Temple's bound with a proved gap for a 10-site piece of the triangular lattice in the Hubbard model

The sites, with one orbital each, lie on a triangular grid:

 1   2
   3   4   5
 6   7   8   9
      10

The 17 nearest-neighbour bonds are 1–2–3–4–5, 6–7–8–9, 1–3, 2–4, 3–6, 3–7, 4–7, 4–8, 5–8, 5–9, 7–10 and 8–10. The Hamiltonian is H = −t Σ hᵢⱼ + U Σ nᵢ↑nᵢ↓, where hᵢⱼ = Σσ (c†ᵢσ cⱼσ + h.c.) hops along a bond. Here t = 1 and U = 4, so energies are in units of t.

With five electrons and total spin 1/2, this finite lattice model has 3,300 multiplets, with energies E₀ ≤ E₁ ≤ …. We bound E₀ from both sides, using only products of the Hamiltonian with vectors.

Bounds are rounded outwards: lower ones (including Temple's ρ) down, and upper ones (the mean energies) up. Differences and percentages come from the printed numbers.

Temple's inequality says that a state with mean energy m and variance σ² gives E₀ ≥ m − σ²/(ρ − m), provided that m < ρ ≤ E₁. It follows from ⟨(H − E₀)(H − ρ)⟩ ≥ 0. A Ritz value for E₁ is an upper bound, so it can't serve as ρ. But the repulsion is positive, so no level Eⱼ falls as U grows, and at U = 0 all are known. The one-electron levels are −3.8696, −2.1701, −1.2614, −0.3111, −0.0438, 1, 1.1807, 1.4812, 1.8204 and 2.1737. Listing their occupations from the lowest up, the free doublets begin:

level | occupations | energy
E₀ | 221 | −13.3408
E₁ | 212 | −12.4321
E₂ | 2201 | −12.3905
E₃ | 22001 | −12.1232
E₄–E₅ | 2111 | −11.4818
E₆–E₇ | 21101 | −11.2145

The free E₁ gives ρ = −12.433, but at U = 4 the best trial state has m = −11.5702057, which is above it. So start from E₆ ≥ −11.215 and raise U in steps, with the start and the steps planned from the numerical low spectrum up to the final U. Eⱼ ≥ x means that at most j levels lie below x, so finding i of them in a window under x leaves at most j − i below the window, there and at all larger U. Residuals verify each value to 10⁻⁴ (0.09 s in all, without the planning).

U | known | eigenvalues found below that | conclusion
0.35 | E₆ ≥ −11.215 | −11.2455, −11.2827 | E₄ ≥ −11.283
1.55 | E₄ ≥ −11.283 | −11.2868 | E₃ ≥ −11.287
2.3 | E₃ ≥ −11.287 | −11.3010, −11.3216 | E₁ ≥ −11.322

So ρ = −11.322 is valid at U = 4, whereas such a chain from E₃ or E₄ is estimated to end near −12.16 or −11.54. The trial states are Lanczos vectors grown from the free ground doublet, which has Σ⟨nᵢ↑nᵢ↓⟩ = 2×0.0410 + 2×0.0709 + 2×0.1190 + 0.0501 + 2×0.0202 + 0.0780 = 0.6303, and so m ≈ −13.3408 + 4×0.6303. The tridiagonal matrix begins with −10.82, −1.78, 2.85, 0.96, 0.43 on its diagonal and 2.54, 3.51, 6.15, 5.15 beside it. Lehmann's bound is Temple's for the vector of the same Krylov space that makes it highest. Widths are shares of the 0.751 that m gains in all.

Lanczos steps | m ≥ E₀ | σ² | ρ − m | Temple | width | Lehmann | width
0 | −10.819 | 6.48 | −0.503 | no bound | – | no bound | –
1 | −11.4862 | 0.790 | 0.1642 | −16.3 | 641% | −16.0 | 601%
2 | −11.545 | 0.168 | 0.223 | −12.30 | 101% | −12.16 | 82%
3 | −11.5629 | 0.0472 | 0.2409 | −11.76 | 26% | −11.71 | 20%
4 | −11.568 | 0.0161 | 0.246 | −11.634 | 8.8% | −11.613 | 6.0%
6 | −11.5699 | 0.00144 | 0.2479 | −11.5758 | 0.79% | −11.5739 | 0.53%
8 | −11.570176 | 0.000191 | 0.248176 | −11.57095 | 0.10% | −11.57067 | 0.066%
10 | −11.570201 | 0.000026 | 0.248201 | −11.57031 | 0.015% | −11.570266 | 0.0087%
12 | −11.5702057 | 0.0000066 | 0.2482057 | −11.570233 | 0.0036% | −11.570219 | 0.0018%

Taking E₀ ≈ −11.5702057, after three steps the upper bound is off by 0.0073 and Temple's by 0.19. The inequality allows the admixed states to sit at ρ, 0.248 above E₀, while their typical excitation energy σ²/(m − E₀) is 0.0472/0.0073 ≈ 6.5. The numerical E₁ ≈ −10.803 in place of ρ would narrow Temple's last bracket by a factor of 3.09. Temple's last bound is −11.570233, and Lehmann's best gives −11.570219 ≤ E₀ ≤ −11.5702057. This doublet is nondegenerate, with the next at least 0.2482057 higher.